Be₂⁶⁺ at a bond length of 0.5: a two-sided bound from Temple's inequality, with a James–Coolidge function

Electrons 1 and 2 move around two fixed nuclei on the z axis: A, of charge 4, at z = −0.25, and B, of charge 4, at z = 0.25. Electron 1's distances from them are a₁ and b₁, electron 2's are a₂ and b₂, u is the distance between the electrons, and ∇ acts on the coordinates of both. E is the ground-state energy. In atomic units, without the constant Coulomb energy between A and B,
  H = −∇²/2 + V, with V = −4/a₁ − 4/a₂ − 4/b₁ − 4/b₂ + 1/u.
The task is to bound E from both sides, without a basis set. Proved bounds are rounded outwards at each step, starting from unrounded values, and the window comes from the printed bounds.

Use the prolate spheroidal coordinates λ₁ = (a₁ + b₁)/0.5 and μ₁ = (a₁ − b₁)/0.5, let p₁ = λ₁² − μ₁², and likewise for electron 2, so that V = 1/u − 32λ₁/p₁ − 32λ₂/p₂. The ground state is unique and positive, so it is a function of λ₁, μ₁, λ₂, μ₂ and u that is symmetric in 1 and 2, and even when μ₁ and μ₂ both change sign. With Δ = ∇²,
  |∇λ₁|² = 16(λ₁² − 1)/p₁, |∇μ₁|² = 16(1 − μ₁²)/p₁, |∇u|² = 2, Δλ₁ = 32λ₁/p₁, Δμ₁ = −32μ₁/p₁, Δu = 4/u,
  ∇λ₁·∇u = (λ₁(p₁ − λ₂² − μ₂² + 16u²) + 2λ₂μ₁μ₂)/(2up₁),
  ∇μ₁·∇u = −(μ₁(−p₁ − λ₂² − μ₂² + 16u²) + 2λ₁λ₂μ₂)/(2up₁),
and likewise with 1 and 2 exchanged. The other products of gradients are 0.

Let E₁ be the next level among states of this form. On these states (H − E)(H − E₁) ≥ 0, as no level lies between. For a trial state with mean ⟨H⟩ < E₁ and variance σ² = ⟨H²⟩ − ⟨H⟩², that gives
  ⟨H⟩ − σ²/(E₁ − ⟨H⟩) ≤ E ≤ ⟨H⟩ (Temple's inequality).
E₁ may be replaced by a proved lower bound that is still above ⟨H⟩, but not by a variational estimate, which is too high. So first bound E₁ from below.

Leaving out the repulsion can only lower each level, and leaves sums of two orbital energies. The two orbitals have opposite angular momenta about the axis, and a larger angular momentum costs more. The lowest such state of this form is 1σg², and every other is at least as high as 1σg2σg, 1σu² or 1πu².

To bound the orbital energies from below, let T = (k² − ∇²)/2 for one electron, and let −U be its attraction to the nuclei. By the Birman–Schwinger principle, it has as many levels below −k²/2 as kT⁻¹U has eigenvalues above k. For one nucleus of charge Z, that operator's eigenvalues are Z/n, and its eigenfunctions are the Sturmians of shell n, which are hydrogen-like orbitals that all have the exponent k. Keep the shells n ≤ N on each nucleus, and raise its other eigenvalues to Z/(N + 1). The result is the constant 8/(N + 1) plus an operator of finite rank, whose eigenvalues come from the Sturmians' overlaps, such as (1 + kR) exp(−kR) for two 1s Sturmians a distance R apart. Solving for k, separately for each parity in x, y and z, gives these lower bounds:
  orbital | N = 1 | N = 2 | N = 3
  1σg | −20.17 | −18.25 | −17.90
  2σg | −8.01 | −6.35 | −5.98
  1σu | −15.27 | −11.96 | −11.21
  1πu | −8.01 | −7.03 | −6.91
Those for N = 3 were verified in interval arithmetic. They give −23.88 for 1σg2σg, −22.42 for 1σu² and −13.82 for 1πu², which proves E₁ ≥ −23.88.

Now take ψ = P exp(−S), with P a polynomial and S = α(λ₁ + λ₂). Then
  Hψ = (WP + ∇S·∇P − ΔP/2) exp(−S), with W = V + ΔS/2 − |∇S|²/2.
If every term of P has a factor 1 + u/2 or u², the pole 1/u cancels. The variance is the mean square of Hψ/ψ − ⟨H⟩, the deviation of the local energy. The tables of regions show where that is large, but do not steer the search. Each round screens the unused terms in a fixed list of 42, with rough integrals and exponents. It shortlists the three that look best and, at random, up to three that look poorer, optimizes these more accurately, and keeps whichever gives the least σ². From round 4 on, it also keeps the runner-up, not counting near-ties, if that cuts σ² by a further 12% or so. For each state that is kept, P is optimized again after S is rounded. These rounds are only computed, and the last state is then treated rigorously.

Start with S = 1.4(λ₁ + λ₂) and P = 1 + u/2.
Then ⟨H⟩ ≈ −32.04 and σ² ≈ 43. Temple's correction is about 43/8.2 ≈ 5.2.

Round 1. Of five regions, which may overlap, these have the largest shares of the variance:
  region | probability | share of σ² | mean deviation there
  an electron within 0.1 of a nucleus | 9% | 64% | −11
  μ₁μ₂ > 0.4 | 7% | 21% | −7
  μ₁μ₂ < −0.4 | 9% | 25% | −7
With the parameters that minimize σ² for each shortlisted term:
  term | its coefficient | ⟨H⟩ | σ²
  (1 + u/2)(μ₁² + μ₂²) | 0.49 | −32.72 | 1.64
  μ₁³μ₂³(1 + u/2) | no gain (meaning under about 1%)
  (1 + u/2)(λ₁μ₂² + λ₂μ₁²) | 0.24 | −32.65 | 6.61
  (1 + u/2)(λ₁μ₁² + λ₂μ₂²) | 0.45 | −32.57 | 8.15
Keep (1 + u/2)(μ₁² + μ₂²). Rounded, S = 1.36(λ₁ + λ₂) and P = (1 + u/2)(1 + 0.5(μ₁² + μ₂²)).
Then ⟨H⟩ ≈ −32.72 and σ² ≈ 1.6. Temple's correction is about 1.6/8.8 ≈ 0.18.

Round 2. Of five regions, which may overlap, these have the largest shares of the variance:
  region | probability | share of σ² | mean deviation there
  an electron within 0.1 of a nucleus | 12% | 43% | within ±0.05
  μ₁μ₂ > 0.4 | 11% | 26% | −0.5
  μ₁μ₂ < −0.4 | 14% | 20% | −0.3
With the parameters that minimize σ² for each shortlisted term:
  term | its coefficient | ⟨H⟩ | σ²
  u⁴ | −0.067 | −32.722 | 1.58
  (1 + u/2)(λ₁μ₁²μ₂² + λ₂μ₁²μ₂²) | 0.064 | −32.724 | 1.02
  (1 + u/2)(μ₁⁴μ₂² + μ₁²μ₂⁴) | 0.094 | −32.725 | 0.785
  μ₁²μ₂²(1 + u/2) | 0.19 | −32.725 | 0.942
Keep (1 + u/2)(μ₁⁴μ₂² + μ₁²μ₂⁴). Rounded, S = 1.36(λ₁ + λ₂) and P = (1 + u/2)(1 + 0.45(μ₁² + μ₂²) + 0.09(μ₁⁴μ₂² + μ₁²μ₂⁴)).
Then ⟨H⟩ ≈ −32.726 and σ² ≈ 0.79. Temple's correction is about 0.79/8.8 ≈ 0.090.

Round 3. Of five regions, which may overlap, these have the largest shares of the variance:
  region | probability | share of σ² | mean deviation there
  an electron within 0.1 of a nucleus | 12% | 21% | 0.1
  an electron over 0.5 from both nuclei | 21% | 22% | 0.3
  μ₁μ₂ > 0.4 | 11% | 18% | −0.2
With the parameters that minimize σ² for each shortlisted term:
  term | its coefficient | ⟨H⟩ | σ²
  u²(λ₁ + λ₂) | −0.040 | −32.735 | 0.574
  u³ | −0.16 | −32.734 | 0.607
  u² | −0.24 | −32.736 | 0.475
  (1 + u/2)(λ₁μ₁μ₂³ + λ₂μ₁³μ₂) | 0.0063 | −32.725 | 0.775
Keep u². Rounded, S = 1.33(λ₁ + λ₂) and P = (1 + u/2)(1 + 0.45(μ₁² + μ₂²) + 0.09(μ₁⁴μ₂² + μ₁²μ₂⁴)) − 0.25u².
Then ⟨H⟩ ≈ −32.735 and σ² ≈ 0.48. Temple's correction is about 0.48/8.9 ≈ 0.054.

Round 4. Of five regions, which may overlap, these have the largest shares of the variance:
  region | probability | share of σ² | mean deviation there
  an electron within 0.1 of a nucleus | 12% | 35% | −0.1
  an electron over 0.5 from both nuclei | 20% | 19% | 0.1
  μ₁μ₂ > 0.4 | 11% | 19% | 0.2
With the parameters that minimize σ² for each shortlisted term:
  term | its coefficient | ⟨H⟩ | σ²
  μ₁μ₂(1 + u/2) | −0.064 | −32.739 | 0.405
  (1 + u/2)(λ₁ + λ₂) | 0.058 | −32.736 | 0.432
Two more, within 2% of the best, are left out of the table.
The table's best two together give σ² ≈ 0.346.
Keep μ₁μ₂(1 + u/2) and (1 + u/2)(λ₁ + λ₂). Rounded, S = 1.37(λ₁ + λ₂) and P = (1 + u/2)(1 + 0.54(μ₁² + μ₂²) + 0.1(μ₁⁴μ₂² + μ₁²μ₂⁴) − 0.08μ₁μ₂ + 0.07(λ₁ + λ₂)) − 0.4u².
Then ⟨H⟩ ≈ −32.740 and σ² ≈ 0.35. Temple's correction is about 0.35/8.9 ≈ 0.039.

Round 5. Of five regions, which may overlap, these have the largest shares of the variance:
  region | probability | share of σ² | mean deviation there
  an electron within 0.1 of a nucleus | 12% | 40% | 0.1
  an electron over 0.5 from both nuclei | 20% | 20% | 0.1
  μ₁μ₂ > 0.4 | 11% | 23% | −0.2
With the parameters that minimize σ² for each shortlisted term:
  term | its coefficient | ⟨H⟩ | σ²
  (1 + u/2)(λ₁³ + λ₂³) | −0.0011 | −32.741 | 0.338
  (1 + u/2)(μ₁³μ₂ + μ₁μ₂³) | 0.035 | −32.740 | 0.287
  u⁴ | 0.043 | −32.740 | 0.337
  (1 + u/2)(λ₁μ₁² + λ₂μ₂²) | no gain
Two more, within 2% of the best, are left out of the table.
Keep (1 + u/2)(μ₁³μ₂ + μ₁μ₂³). Rounded, S = 1.37(λ₁ + λ₂) and P = (1 + u/2)(1 + 0.55(μ₁² + μ₂²) + 0.1(μ₁⁴μ₂² + μ₁²μ₂⁴) − 0.13μ₁μ₂ + 0.077(λ₁ + λ₂) + 0.04(μ₁³μ₂ + μ₁μ₂³)) − 0.4u².
Then ⟨H⟩ ≈ −32.740 and σ² ≈ 0.30. Temple's correction is about 0.30/8.9 ≈ 0.034.

Round 6. With the parameters that minimize σ² for each shortlisted term:
  term | its coefficient | ⟨H⟩ | σ²
  (1 + u/2)(λ₁λ₂μ₁² + λ₁λ₂μ₂²) | 0.023 | −32.741 | 0.278
  (1 + u/2)(λ₁μ₁⁴ + λ₂μ₂⁴) | 0.022 | −32.740 | 0.232
  (1 + u/2)(μ₁⁴ + μ₂⁴) | 0.026 | −32.740 | 0.225
  u³(λ₁ + λ₂) | 0.011 | −32.740 | 0.277
  (1 + u/2)(λ₁μ₂⁴ + λ₂μ₁⁴) | 0.015 | −32.740 | 0.230
Keep (1 + u/2)(μ₁⁴ + μ₂⁴). Rounded, S = 1.36(λ₁ + λ₂) and P = (1 + u/2)(1 + 0.5(μ₁² + μ₂²) + 0.09(μ₁⁴μ₂² + μ₁²μ₂⁴) − 0.13μ₁μ₂ + 0.06(λ₁ + λ₂) + 0.03(μ₁³μ₂ + μ₁μ₂³) + 0.026(μ₁⁴ + μ₂⁴)) − 0.4u².
Then ⟨H⟩ ≈ −32.740 and σ² ≈ 0.23. Temple's correction is about 0.23/8.9 ≈ 0.026.

Round 7. Of five regions, which may overlap, these have the largest shares of the variance:
  region | probability | share of σ² | mean deviation there
  an electron within 0.1 of a nucleus | 12% | 30% | within ±0.05
  an electron over 0.5 from both nuclei | 20% | 26% | 0.1
  μ₁μ₂ > 0.4 | 11% | 23% | −0.2
With the parameters that minimize σ² for each shortlisted term:
  term | its coefficient | ⟨H⟩ | σ²
  μ₁²μ₂²(1 + u/2) | 0.14 | −32.741 | 0.174
  μ₁μ₂u² | −0.17 | −32.741 | 0.198
  (1 + u/2)(λ₁μ₁²μ₂² + λ₂μ₁²μ₂²) | 0.050 | −32.741 | 0.169
  u²(λ₁ + λ₂) | 0.018 | −32.740 | 0.219
Keep (1 + u/2)(λ₁μ₁²μ₂² + λ₂μ₁²μ₂²). Rounded, S = 1.4(λ₁ + λ₂) and P = (1 + u/2)(1 + 0.55(μ₁² + μ₂²) + 0.044(μ₁⁴μ₂² + μ₁²μ₂⁴) − 0.15μ₁μ₂ + 0.14(λ₁ + λ₂) + 0.04(μ₁³μ₂ + μ₁μ₂³) + 0.05(μ₁⁴ + μ₂⁴) + 0.06(λ₁μ₁²μ₂² + λ₂μ₁²μ₂²)) − 0.5u².
Then ⟨H⟩ ≈ −32.741 and σ² ≈ 0.17. Temple's correction is about 0.17/8.9 ≈ 0.019.

Round 8. With the parameters that minimize σ² for each shortlisted term:
  term | its coefficient | ⟨H⟩ | σ²
  μ₁²μ₂²u² | −0.22 | −32.741 | 0.151
  u²(μ₁² + μ₂²) | −0.11 | −32.741 | 0.151
  u²(λ₁μ₁² + λ₂μ₂²) | −0.015 | −32.741 | 0.167
  (1 + u/2)(λ₁λ₂μ₁² + λ₁λ₂μ₂²) | 0.062 | −32.742 | 0.135
  μ₁³μ₂³(1 + u/2) | no gain
Keep (1 + u/2)(λ₁λ₂μ₁² + λ₁λ₂μ₂²). Rounded, S = 1.5(λ₁ + λ₂) and P = (1 + u/2)(1 + 0.7(μ₁² + μ₂²) + 0.06(μ₁⁴μ₂² + μ₁²μ₂⁴) − 0.22μ₁μ₂ + 0.4(λ₁ + λ₂) + 0.06(μ₁³μ₂ + μ₁μ₂³) + 0.08(μ₁⁴ + μ₂⁴) + 0.096(λ₁μ₁²μ₂² + λ₂μ₁²μ₂²) + 0.08(λ₁λ₂μ₁² + λ₁λ₂μ₂²)) − 0.8u².
Then ⟨H⟩ ≈ −32.742 and σ² ≈ 0.14. Temple's correction is about 0.14/8.9 ≈ 0.016.

Round 9. Of five regions, which may overlap, these have the largest shares of the variance:
  region | probability | share of σ² | mean deviation there
  an electron within 0.1 of a nucleus | 12% | 32% | within ±0.05
  an electron over 0.5 from both nuclei | 19% | 27% | −0.09
  μ₁μ₂ > 0.4 | 11% | 31% | 0.2
With the parameters that minimize σ² for each shortlisted term:
  term | its coefficient | ⟨H⟩ | σ²
  u³(μ₁² + μ₂²) | −0.054 | −32.742 | 0.132
  (1 + u/2)(λ₁μ₂⁴ + λ₂μ₁⁴) | 0.027 | −32.742 | 0.117
  (1 + u/2)(λ₁μ₂² + λ₂μ₁²) | 0.034 | −32.742 | 0.123
  u³ | 0.23 | −32.742 | 0.122
The table's best two together give σ² ≈ 0.0971.
Keep (1 + u/2)(λ₁μ₂⁴ + λ₂μ₁⁴) and u³. Rounded, S = 1.5(λ₁ + λ₂) and P = (1 + u/2)(1 + 0.75(μ₁² + μ₂²) + 0.073(μ₁⁴μ₂² + μ₁²μ₂⁴) − 0.25μ₁μ₂ + 0.428(λ₁ + λ₂) + 0.07(μ₁³μ₂ + μ₁μ₂³) + 0.026(μ₁⁴ + μ₂⁴) + 0.085(λ₁μ₁²μ₂² + λ₂μ₁²μ₂²) + 0.068(λ₁λ₂μ₁² + λ₁λ₂μ₂²) + 0.03(λ₁μ₂⁴ + λ₂μ₁⁴)) − u² + 0.27u³.
Then ⟨H⟩ ≈ −32.743 and σ² ≈ 0.10. Temple's correction is about 0.10/8.9 ≈ 0.011.

Round 10. With the parameters that minimize σ² for each shortlisted term:
  term | its coefficient | ⟨H⟩ | σ²
  (1 + u/2)(λ₁³ + λ₂³) | no gain
  u²(λ₁μ₂² + λ₂μ₁²) | −0.069 | −32.743 | 0.0809
  u²(μ₁² + μ₂²) | −0.22 | −32.743 | 0.0770
One more, within 2% of the best, is left out of the table.
Keep u²(μ₁² + μ₂²). Rounded, S = 1.52(λ₁ + λ₂) and P = (1 + u/2)(1 + 0.79(μ₁² + μ₂²) + 0.08(μ₁⁴μ₂² + μ₁²μ₂⁴) − 0.25μ₁μ₂ + 0.5(λ₁ + λ₂) + 0.04(μ₁³μ₂ + μ₁μ₂³) + 0.01(μ₁⁴ + μ₂⁴) + 0.1(λ₁μ₁²μ₂² + λ₂μ₁²μ₂²) + 0.103(λ₁λ₂μ₁² + λ₁λ₂μ₂²) + 0.05(λ₁μ₂⁴ + λ₂μ₁⁴)) − 1.1u² + 0.34u³ − 0.2u²(μ₁² + μ₂²).
Then ⟨H⟩ ≈ −32.743 and σ² ≈ 0.079. Temple's correction is about 0.079/8.9 ≈ 0.0089.

Round 11. Of five regions, which may overlap, these have the largest shares of the variance:
  region | probability | share of σ² | mean deviation there
  an electron within 0.1 of a nucleus | 12% | 27% | −0.03
  an electron over 0.5 from both nuclei | 20% | 26% | −0.06
  μ₁μ₂ > 0.4 | 11% | 28% | 0.10
With the parameters that minimize σ² for each shortlisted term:
  term | its coefficient | ⟨H⟩ | σ²
  μ₁³μ₂³(1 + u/2) | no gain
  u²(λ₁μ₁² + λ₂μ₂²) | no gain
  (1 + u/2)(λ₁²μ₂² + λ₂²μ₁²) | 0.011 | −32.743 | 0.0714
  u⁴ | −0.33 | −32.743 | 0.0691
  u³(λ₁ + λ₂) | −0.064 | −32.743 | 0.0709
  λ₁λ₂u² | −0.022 | −32.743 | 0.0745
Keep u⁴. Rounded, S = 1.5(λ₁ + λ₂) and P = (1 + u/2)(1 + 0.72(μ₁² + μ₂²) + 0.07(μ₁⁴μ₂² + μ₁²μ₂⁴) − 0.22μ₁μ₂ + 0.4(λ₁ + λ₂) + 0.04(μ₁³μ₂ + μ₁μ₂³) + 0.015(μ₁⁴ + μ₂⁴) + 0.09(λ₁μ₁²μ₂² + λ₂μ₁²μ₂²) + 0.08(λ₁λ₂μ₁² + λ₁λ₂μ₂²) + 0.04(λ₁μ₂⁴ + λ₂μ₁⁴)) − 1.1u² + 0.76u³ − 0.2u²(μ₁² + μ₂²) − 0.3u⁴.
Then ⟨H⟩ ≈ −32.743 and σ² ≈ 0.071. Temple's correction is about 0.071/8.9 ≈ 0.0080.

Round 12. With the parameters that minimize σ² for each shortlisted term:
  term | its coefficient | ⟨H⟩ | σ²
  μ₁²μ₂²u² | no gain
  (1 + u/2)(λ₁²μ₂² + λ₂²μ₁²) | 0.011 | −32.743 | 0.0633
  λ₁λ₂(1 + u/2) | −0.012 | −32.743 | 0.0683
  μ₁³μ₂³(1 + u/2) | no gain
Two more, within 2% of the best, are left out of the table.
Keep (1 + u/2)(λ₁²μ₂² + λ₂²μ₁²). Rounded, S = 1.52(λ₁ + λ₂) and P = (1 + u/2)(1 + 0.77(μ₁² + μ₂²) + 0.08(μ₁⁴μ₂² + μ₁²μ₂⁴) − 0.25μ₁μ₂ + 0.5(λ₁ + λ₂) + 0.03(μ₁³μ₂ + μ₁μ₂³) + 0.04(μ₁⁴ + μ₂⁴) + 0.1(λ₁μ₁²μ₂² + λ₂μ₁²μ₂²) + 0.1(λ₁λ₂μ₁² + λ₁λ₂μ₂²) + 0.034(λ₁μ₂⁴ + λ₂μ₁⁴) + 0.01(λ₁²μ₂² + λ₂²μ₁²)) − 1.3u² + 0.92u³ − 0.3u²(μ₁² + μ₂²) − 0.35u⁴.
Then ⟨H⟩ ≈ −32.743 and σ² ≈ 0.065. Temple's correction is about 0.065/8.9 ≈ 0.0073.
One more round still finds a gain, but only 12 rounds were planned, so stop here.

For the last state kept, Neumann's expansion of 1/u reduces the integrals to one dimension, where they were enclosed in interval arithmetic. One term of (Hψ)² has a factor 1/u², which that expansion can't treat. It is the square of a vector's component along the line between the electrons, and where they are close it was bounded by the whole vector's square, which adds a little to the variance. The result is ⟨H⟩ ≈ −32.742822 and σ² ≤ 0.0660. Temple's correction is at most 0.0660/8.86 ≤ 0.00745, which proves −32.75028 ≤ E ≤ −32.74282, a window of 0.0075.